Second-order bounds on the dipole moment μ_z of F₂SiO

F₂SiO is planar (yz), with Si–O in that order along the twofold axis z. It has Si–F = 1.59 Å, Si–O = 1.52 Å and ∠FSiO = 128°. Ĥ is the Coulomb Hamiltonian of 24 electrons (16 more are frozen) in 14 orbitals: 6a₁² 3b₂² 7a₁² 8a₁² 4b₂² 9a₁² 2b₁² 1a₂² 5b₂² 10a₁² 6b₂² 3b₁² of Hartree–Fock (RHF) in cc-pVDZ, and the lowest 2 of the 4 virtual combinations closest to the STO-3G space. Its rounded integrals define a finite-basis problem, not the continuum one. Energies are in Eh, with totals counted from E(RHF) = −562.768 Eh. The Fock levels are 6a₁ −1.672 (87% on F), 3b₂ −1.649 (92% on F), 7a₁ −1.284 (80% on O), 8a₁ −0.834 (79% on F), 4b₂ −0.765 (87% on F), 9a₁ −0.744 (93% on F), 2b₁ −0.740 (89% on F), 1a₂ −0.710 (100% on F), 5b₂ −0.695 (99% on F), 10a₁ −0.569 (79% on O), 6b₂ −0.494 (89% on O), 3b₁ −0.490 (83% on O), 4b₁ 0.181 (76% on Si) and 11a₁ 0.211 (62% on Si). Percentages are uncertified weights of orbitals on sets of like atoms and, below, of vectors in excitations i → a of the RHF determinant (only the largest are listed).

ψ is the lowest of 861 ¹A₁ states (in C₂v), and A is the dipole moment μ_z, Σqz over all charges q, about the centre of nuclear charge (in D). Operators are projected on these states. Enclose ⟨A⟩ in ψ with a width quadratic in the error of the trial states φ: the normalized Møller–Plesset wavefunctions through a given order. A sharp floor under the second level may be used. Bounds are rounded outwards. Widths are taken from the printed bounds; other table entries, intermediate steps and diagnostics use unrounded values.

As exceptions, shares of the width and ratios quoted in the text come from the printed numbers. The bound s on the sine of φ's angle to ψ is rounded up.

The one-electron matrix of A has the rounded eigenvalues −9.51, −7.67, −7.29, −5.82, −0.82, −0.13, 2.33, 2.57, 3.88, 3.91, 3.94, 4, 5.45, 5.53, and the frozen electrons add −6.28. Filling the unrounded ones from either end with 12 pairs gives A₋ = −27.5 ≤ A ≤ A₊ = 28.9. The second ¹A₁ level (68% 3b₁ → 4b₁), rounded down, is β = 0.318. A verified Cholesky factorization of Ĥ − β plus a rank-one term proves that only ψ lies below it (this step needs the whole matrix, and is not timed below). Let E and a be the means in φ, r = (Ĥ − E)φ, σ = ‖r‖ and f = (A − a)φ. By Temple and Eckart, the sine of φ's angle to ψ is at most s = σ/√(σ² + (β − E)²).

For x ⊥ φ, subtracting [Ĥ, |x⟩⟨φ| − |φ⟩⟨x|] from A leaves ⟨A⟩ unchanged since ψ is an eigenstate (the hypervirial theorem). In φ, the mean becomes a′ = a − 2⟨r, x⟩ and the spread ρ = ‖f − Kx‖, where K is Ĥ − E projected off φ. Splitting ψ along and across φ then puts ⟨A⟩ between a′ ∓ 2sρ + s²(A∓ − a′ ∓ 2σ‖x‖), and solving Kx ≈ f removes the term linear in s.

Order 3 has E = −0.0349 and σ = 0.02035, so s = 0.02035/√(0.02035² + 0.3529²) ≈ 0.0576. It has a = −1.860, ‖f‖ = 4.524 and ⟨r, f⟩ = −0.0105. On f, K has mean 0.55811 and root mean square 0.58253, so the best multiple is x = (0.55811/0.58253²) f = 1.64 f, with ρ = 4.524×√(1 − (0.55811/0.58253)²) ≈ 1.30. With x minimizing ρ among m vectors f, Kf, …:
m | ms | ρ | ‖x‖ | a′ | 2sρ | lower | upper
0 | – | 4.52 | 0 | −1.860 | 0.521 | −2.5 | −1.2
1 | 4 | 1.30 | 7.44 | −1.826 | 0.149 | −2.07 | −1.57
2 | 16 | 0.778 | 7.99 | −1.818 | 0.0895 | −2.00 | −1.62
4 | 28 | 0.353 | 8.36 | −1.809 | 0.0406 | −1.94 | −1.66
8 | 41 | 0.0728 | 8.55 | −1.803 | 0.00838 | −1.90 | −1.69
16 | 59 | 0.000703 | 8.57 | −1.803 | 8.10×10⁻⁵ | −1.89 | −1.69

At m = 8 the bounds are −1.803 − 0.00838 − 0.00331×(25.70 + 0.35) and −1.803 + 0.00838 + 0.00331×(30.70 + 0.35). The two terms in ρ are then 8.0% of the width, against 80% at m = 0. The last x is 52% 3b₁ → 4b₁ and 31% 10a₁ → 11a₁, and its largest contributions to a′ − a are 0.051 (3b₁ → 4b₁), 0.017 (10a₁ → 11a₁) and −0.0067 (2b₁ → 4b₁).

Diagonalization gives −1.80242, from which these errors are counted. Each row uses the first m within 15% of its best width, and the last column divides its width by 0.444, the distance from RHF's −2.246 to the uncertified true −1.802 (A₋ or A₊ marks a bound no better than that):
φ | dimension | σ | s | error of a | of the last a′ | width at m = 0 | m used | lower | upper | relative width
RHF | 1 | 0.227 | 0.582 | −0.44 | −0.049 | 31 | 2 | −14 | 12 | 59
order 1 | 94 | 0.0836 | 0.234 | −0.35 | −0.0059 | 7.4 | 4 | −3.6 | 0.1 | 8.3
order 2 | 861 | 0.0391 | 0.111 | −0.11 | −0.0022 | 2.8 | 8 | −2.15 | −1.40 | 1.7
order 3 | 861 | 0.0203 | 0.0576 | −0.058 | −0.00045 | 1.3 | 8 | −1.90 | −1.69 | 0.47
order 4 | 861 | 0.0111 | 0.0315 | −0.015 | −0.00014 | 0.63 | 16 | −1.829 | −1.771 | 0.13
order 6 | 861 | 0.00360 | 0.0103 | −0.0012 | −8.4×10⁻⁶ | 0.20 | 16 | −1.8052 | −1.7992 | 0.014
order 8 | 861 | 0.00128 | 0.00362 | 0.00010 | −2.1×10⁻⁷ | 0.067 | 16 | −1.80276 | −1.80201 | 0.0017

From order 1 to order 8, s falls 65-fold, the plain width 110-fold and the corrected one 4900-fold. The RHF value, −2.2458602, is first excluded by order 2, and order 8 proves that correlation in this space raises ⟨A⟩ by 0.44310 to 0.44386 D. ⟨A⟩ is negative, as order 2 is the first to prove. Of the uncertified shift, 0.444, changes of occupation (chiefly 8a₁ −0.004, 10a₁ −0.015, 3b₁ −0.028, 4b₁ +0.034 and 11a₁ +0.025) supply 0.201. The other 0.243 is off-diagonal, A_pq times the density matrix, with its largest terms from 3b₁–4b₁ (2×2.25×0.0568 ≈ 0.26), 10a₁–11a₁ (2×2.24×0.0157 ≈ 0.070) and 2b₁–4b₁ (2×0.690×(−0.0293) ≈ −0.040).

Changing Si–O from 1.52 Å, with new orbitals, order 8 gives:
Si–O | RHF | range | s | m | ρ | a′ | lower | upper
1.30 Å | −1.44 | [−24.9, 27.6] | 0.0017 | 16 | 0.00019 | −1.24781 | −1.24788 | −1.24772
1.80 Å | −2.89 | [−32, 29.5] | 0.014 | 16 | 0.0016 | −2.152 | −2.157 | −2.146
2.10 Å | −2.32 | [−37.7, 29.5] | 0.045 | 16 | 0.011 | −2.09 | −2.17 | −2.02
2.40 Å | −1.23 | [−43.3, 30] | 0.12 | 8 | 0.22 | −1.3 | −1.9 | −0.8

So ⟨A⟩ falls at each step up to 1.80 Å.